Relaxation rate of a facilitated spin chain

In equilibrium the sites of an infinite chain independently hold 0 or 1, with probabilities 1/2 and 1/2. Site i is redrawn at rate 1 if at least one of the sets {i − 1, i + 3}, {i + 1, i + 3}, {i + 2, i + 3} and {i − 1, i + 1, i + 2} holds only 1's, and is frozen otherwise. Bound the generator's gap Δ.

All bounds are rounded outwards (lower ones down, upper ones up).

Minus the generator is H = Σhᵢ, where hᵢ = g(1 − average over site i), and the rate g depends on the context, which is written with a dot for that site. A site with 111 on its right is always mobile, so that string can spread to free any site, and only constants are invariant.

On 2 free sites (in parentheses) between fixed ones, the nonzero blocks of H are
0(00,01,10,11)011 (and 3 more with this spectrum): [[1,−1,0,0], [−1,2,0,−1], [0,0,1,−1], [0,−1,−1,2]]/2, characteristic polynomial x(x − 1)(2x² − 4x + 1), eigenvalues 0, (2 − √2)/2, 1, (2 + √2)/2
0(00,01)101 (and 7 more with this spectrum): [[1,−1], [−1,1]]/2, eigenvalues 0, 1
0(00,01,10,11)111 (and 2 more with this spectrum): [[2,−1,−1,0], [−1,2,0,−1], [−1,0,2,−1], [0,−1,−1,2]]/2, eigenvalues 0, 1 (×2), 2

On 3 free sites, the slowest blocks of H are
0(000,001,010,011)011 (and 4 more with this spectrum): [[1,−1,0,0], [−1,2,0,−1], [0,0,1,−1], [0,−1,−1,2]]/2, characteristic polynomial x(x − 1)(2x² − 4x + 1), eigenvalues 0, (2 − √2)/2, 1, (2 + √2)/2
0(000,001,010,011,100,101,110,111)101 (and 1 more with this spectrum): [[1,−1,0,0,0,0,0,0], [−1,2,0,0,0,−1,0,0], [0,0,2,−1,0,0,−1,0], [0,0,−1,2,0,0,0,−1], [0,0,0,0,1,−1,0,0], [0,−1,0,0,−1,3,0,−1], [0,0,−1,0,0,0,2,−1], [0,0,0,−1,0,−1,−1,3]]/2, characteristic polynomial x(x − 1)²(4x² − 8x + 1)(4x³ − 16x² + 17x − 4), eigenvalues 0, (2 − √3)/2, 0.329, 1 (×2), 1.26, …
1(000,001,010,011,100,101,110,111)101: [[2,−1,0,0,−1,0,0,0], [−1,2,0,0,0,−1,0,0], [0,0,2,−1,0,0,−1,0], [0,0,−1,2,0,0,0,−1], [−1,0,0,0,2,−1,0,0], [0,−1,0,0,−1,3,0,−1], [0,0,−1,0,0,0,2,−1], [0,0,0,−1,0,−1,−1,3]]/2, characteristic polynomial x(x − 1)³(x − 2)(2x³ − 8x² + 8x − 1), eigenvalues 0, 0.145, 1 (×3), 1.40, 2, …

Upper bounds. A test function Σₓe^(ikx)uₓ gives Δ ≤ f/S, its Dirichlet form over its variance, per site. Below, [w] is 1 where the string w occurs and 0 elsewhere. For u = [000000] at k = 0, f sums probability × rate × |change|² over one direction of each move that contributes: 00000(1→0)011 1/512 × 1/2 × 4; 00000(1→0)101 1/512 × 1/2 × 1; 00000(1→0)111 1/512 × 1/2 × 1; 10000(1→0)011 1/512 × 1/2 × 1. S is the Fourier sum of the covariances at all distances. The best few distinct bounds from each length of string, with k the best multiple of π/2 or π/3 for each u:
u | mean | covariance at distance 0, 1, … | k | S | f | Δ ≤
[0] | 1/2 | 1/4 | 0 | 1/4 | 1/8 | 1/2
[00] | 1/4 | 3/16, 1/16 | 0 | 5/16 | 1/8 | 2/5
[01] | 1/4 | 3/16, −1/16 | π | 5/16 | 3/16 | 3/5
[000] | 1/8 | 7/64, 3/64, 1/64 | 0 | 15/64 | 9/128 | 3/10
[100] | 1/8 | 7/64, −1/64, −1/64 | π/2 | 9/64 | 9/128 | 1/2
[0000] | 1/16 | 15/256, 7/256, 3/256, 1/256 | 0 | 37/256 | 7/256 | 7/37
[00000] | 1/32 | 31/1024, 15/1024, 7/1024, 3/1024, … | 0 | 83/1024 | 7/512 | 14/83
[000000] | 1/64 | 63/4096, 31/4096, 15/4096, 7/4096, … | 0 | 177/4096 | 7/1024 | 28/177
Optimizing u on 2, 3, 7, 9 sites (2, 4, 64, 256 parameters, 0.4 s) gives Δ ≤ 0.397, 0.297, 0.103, 0.0848 at k = 0.

Lower bounds. Let εₘ be the least nonzero level of m consecutive terms with the worst fixed boundary. Terms more than 3 apart commute, so their products are ≥ 0, and ‖h‖ ≤ 1. Squaring the block and adding its translates, as Knabe did, then gives Δ ≥ (mεₘ − 3²)/(m − 3), which no length below makes positive. More flexibly, a semidefinite program makes Σᵢⱼhᵢhⱼ/(m − |i − j|) − γΣhᵢ/m + Y⊗1 − 1⊗Y ≥ 0 on the block, where Y acts on the excited states of m − 1 terms, within each class of strings that they connect. Over all translates Y cancels and only distant products are missing, so H² ≥ γH and Δ ≥ γ.
m | largest matrix | εₘ ≥ | that boundary | unknowns in Y | γ | seconds
4 | 16 | 0.0641 | 0…011 | 242 | fails (≈ −0.45) | 0.09
5 | 32 | 0.0660 | 0…011 | 1165 | fails (≈ −0.24) | 0.8
6 | 64 | 0.0366 | 0…011 | 4904 | fails (≈ −0.16) | 24
7 | 128 | 0.0569 | 0…011 | – | not run | 0.1
8 | 256 | 0.0536 | 0…011 | – | not run | 0.4

So Δ ≤ 0.0848, and none of these lower bounds is positive.